Handy–Bessis bounds for a linear rotor in the potential 15 cos θ − 20 cos²θ + 10 cos⁶θ, with M = 0

A linear rigid rotor at an angle θ to a field has H = J² + V, with V = 15 cos θ − 20 cos²θ + 10 cos⁶θ, in units of its rotational constant. Its angular momentum about the field is M = 0, and J is not truncated. Bound the lowest level of this sector, E₀.

Bounds, including derived ones, are rounded outwards (lower ones down, upper ones up). Widths and widening factors come from the printed numbers.

Let z = cos θ, with a prime for d/dz. The lowest state has no node, so μₜ = ∫zᵗψ dz are the moments of a positive measure. For a test function h, (H − E)h = R with
  R = (z² − 1)h″ + 2zh′ + (10z⁶ − 20z² + 15z − E)h.
At E = E₀, ∫Rψ dz = 0. Taking h = zᵗ gives
  10μₜ₊₆ − 20μₜ₊₂ + 15μₜ₊₁ + [t(t + 1) − E]μₜ − t(t − 1)μₜ₋₂ = 0
With μ₀ = 1, in terms of E, μ₁, μ₂, μ₃, μ₄ and μ₅,
  μ₆ = 0.1E − 1.5μ₁ + 2μ₂
  μ₇ = −0.2μ₁ + 0.1Eμ₁ − 1.5μ₂ + 2μ₃
  μ₈ = 0.2 − 0.6μ₂ + 0.1Eμ₂ − 1.5μ₃ + 2μ₄
  μ₉ = 0.6μ₁ − 1.2μ₃ + 0.1Eμ₃ − 1.5μ₄ + 2μ₅

Their Hankel matrix must be positive, also when weighted by 1 − z². For instance,
  μ₄μ₆ − μ₅² = 0.1Eμ₄ − 1.5μ₁μ₄ + 2μ₂μ₄ − μ₅² ≥ 0
Where that fails, some h has R > 0, which the integral above forbids at E₀. At E = −21,
  h = z² + 0.7z + 0.27
  h′ = 2z + 0.7
  h″ = 2
  R = 10z⁸ + 7z⁷ + 2.7z⁶ − 20z⁴ + z³ + 32.1z² + 20.15z + 3.67
R is positive for −1 < z < 1, with minimum 0.058 at z ≈ −0.925. As h > 0 too, the local energy E + R/h exceeds E, and E₀ > −21 (Barta).
At E = −20.1,
  h = −z⁶ + 5z⁵ + 16z⁴ + 6z³ + 4z² + 0.36z + 0.7
  h′ = −6z⁵ + 25z⁴ + 64z³ + 18z² + 8z + 0.36
  h″ = −30z⁴ + 100z³ + 192z² + 36z + 8
  R = −10z¹² + 50z¹¹ + 160z¹⁰ + 60z⁹ + 60z⁸ − 111.4z⁷ − 300.1z⁶ + 370.5z⁵ + 681.6z⁴ + 145.4z³ − 96.2z² − 17.544z + 6.07
R is positive for −1 < z < 1, with minimum 0.011 at z ≈ −0.895. Also h > 0, so E₀ > −20.1.
At E = −19,
  h = −z⁴ + 20z³ + 2z + 0.7
  h′ = −4z³ + 60z² + 2
  h″ = −12z² + 120z
  R = −10z¹⁰ + 200z⁹ + 20z⁷ + 27z⁶ − 415z⁵ + 261z⁴ + 580z³ + 28z² − 67.5z + 13.3
R is positive for −1 < z < 1, with minimum 0.81 at z ≈ −0.683. Here h changes sign at z ≈ −0.229. Kept only where h < 0, so that hR < 0, the test function is a trial state of energy below E, so E₀ < −19.
At E = −19.6,
  h = z⁶ + 2z⁵ + z⁴ + 0.6z³ + 0.1z² + 0.22z + 0.042
  h′ = 6z⁵ + 10z⁴ + 4z³ + 1.8z² + 0.2z + 0.22
  h″ = 30z⁴ + 40z³ + 12z² + 3.6z + 0.2
  R = 10z¹² + 20z¹¹ + 10z¹⁰ + 6z⁹ − 19z⁸ − 22.8z⁷ + 72.02z⁶ + 102.2z⁵ + 16.6z⁴ − 23.94z³ − 6.98z² + 1.782z + 0.6232
R is positive for −1 < z < 1, with minimum 0.0034 at z ≈ −0.762. Here h changes sign at z ≈ −0.192, so E₀ < −19.6.
The table has the best bounds found as more moments are used, each with an exactly checked h. Diagonalization guides the search for E. The interval's width is relative to the first excitation energy in this sector, E₁ − E₀ ≈ 14.1.

moments up to | matrix size | E₀ | width | seconds
z⁶ | 4 | [−25.1, 5.2] | 2.1 | 0.03
z⁸ | 5 | [−20.8, −11.0] | 0.70 | 0.03
z¹⁰ | 6 | [−20.25, −19.1] | 0.082 | 0.04
z¹² | 7 | [−19.99, −19.64] | 0.025 | 0.03
z¹⁴ | 8 | [−19.829, −19.811] | 0.0013 | 0.05
z¹⁶ | 9 | [−19.8221, −19.8163] | 4.1×10⁻⁴ | 0.07
z²⁰ | 11 | [−19.819093, −19.819072] | 1.5×10⁻⁶ | 0.1
z²⁴ | 13 | [−19.8190835, −19.8190826] | 6.4×10⁻⁸ | 0.2

With moments up to z¹⁰: leaving out the matrix weighted by 1 − z² widens the interval to [−20.25, −14.9], by a factor of 4.7.

E₀ is concave in the coefficient of z⁶ in V, with slope ⟨z⁶⟩. The same method gives E₀ ≥ −20.335778 at 9 and E₀ ≥ −19.312784 at 11. The chords to E₀ ≤ −19.8190826 at 10 put ⟨z⁶⟩ in [0.506, 0.517], and diagonalization gives 0.512.

Let E* be the lowest level for M = 1. With test functions (1 − z²)^(1/2) h,
  R = (z² − 1)h″ + 4zh′ + (10z⁶ − 20z² + 15z + 2 − E)h
  10μₜ₊₆ − 20μₜ₊₂ + 15μₜ₊₁ + [(t + 1)(t + 2) − E]μₜ − t(t − 1)μₜ₋₂ = 0
  μ₆ = −0.2 + 0.1E − 1.5μ₁ + 2μ₂
  μ₇ = −0.6μ₁ + 0.1Eμ₁ − 1.5μ₂ + 2μ₃
  μ₈ = 0.2 − 1.2μ₂ + 0.1Eμ₂ − 1.5μ₃ + 2μ₄
At E = −13.1,
  h = z⁴ − z³ + 0.5z² − 0.2z + 0.15
  h′ = 4z³ − 3z² + z − 0.2
  h″ = 12z² − 6z + 1
  R = 10z¹⁰ − 10z⁹ + 5z⁸ − 2z⁷ − 18.5z⁶ + 35z⁵ + 18.1z⁴ − 21.6z³ − 5.45z² + 4.43z + 1.265
R is positive for −1 < z < 1, with minimum 0.028 at z ≈ −0.364. Also h > 0, so E* > −13.1.
At E = −12.3,
  h = z⁶ + 1.4z⁵ − 0.6z⁴ + 0.5z³ − 0.4z² + 0.34z − 0.03
  h′ = 6z⁵ + 7z⁴ − 2.4z³ + 1.5z² − 0.8z + 0.34
  h″ = 30z⁴ + 28z³ − 7.2z² + 3z − 0.8
  R = 10z¹² + 14z¹¹ − 6z¹⁰ + 5z⁹ − 24z⁸ − 9.6z⁷ + 101z⁶ + 57.02z⁵ − 39.88z⁴ − 24.65z³ + 3.18z² + 2.772z + 0.371
R is positive for −1 < z < 1, with minimum 0.020 at z ≈ −0.643. Here h changes sign at z ≈ 0.0983, so E* < −12.3.
Moments up to z²⁴ put E* in [−12.6890135, −12.6890124], and E* − E₀ in [7.1300691, 7.1300711].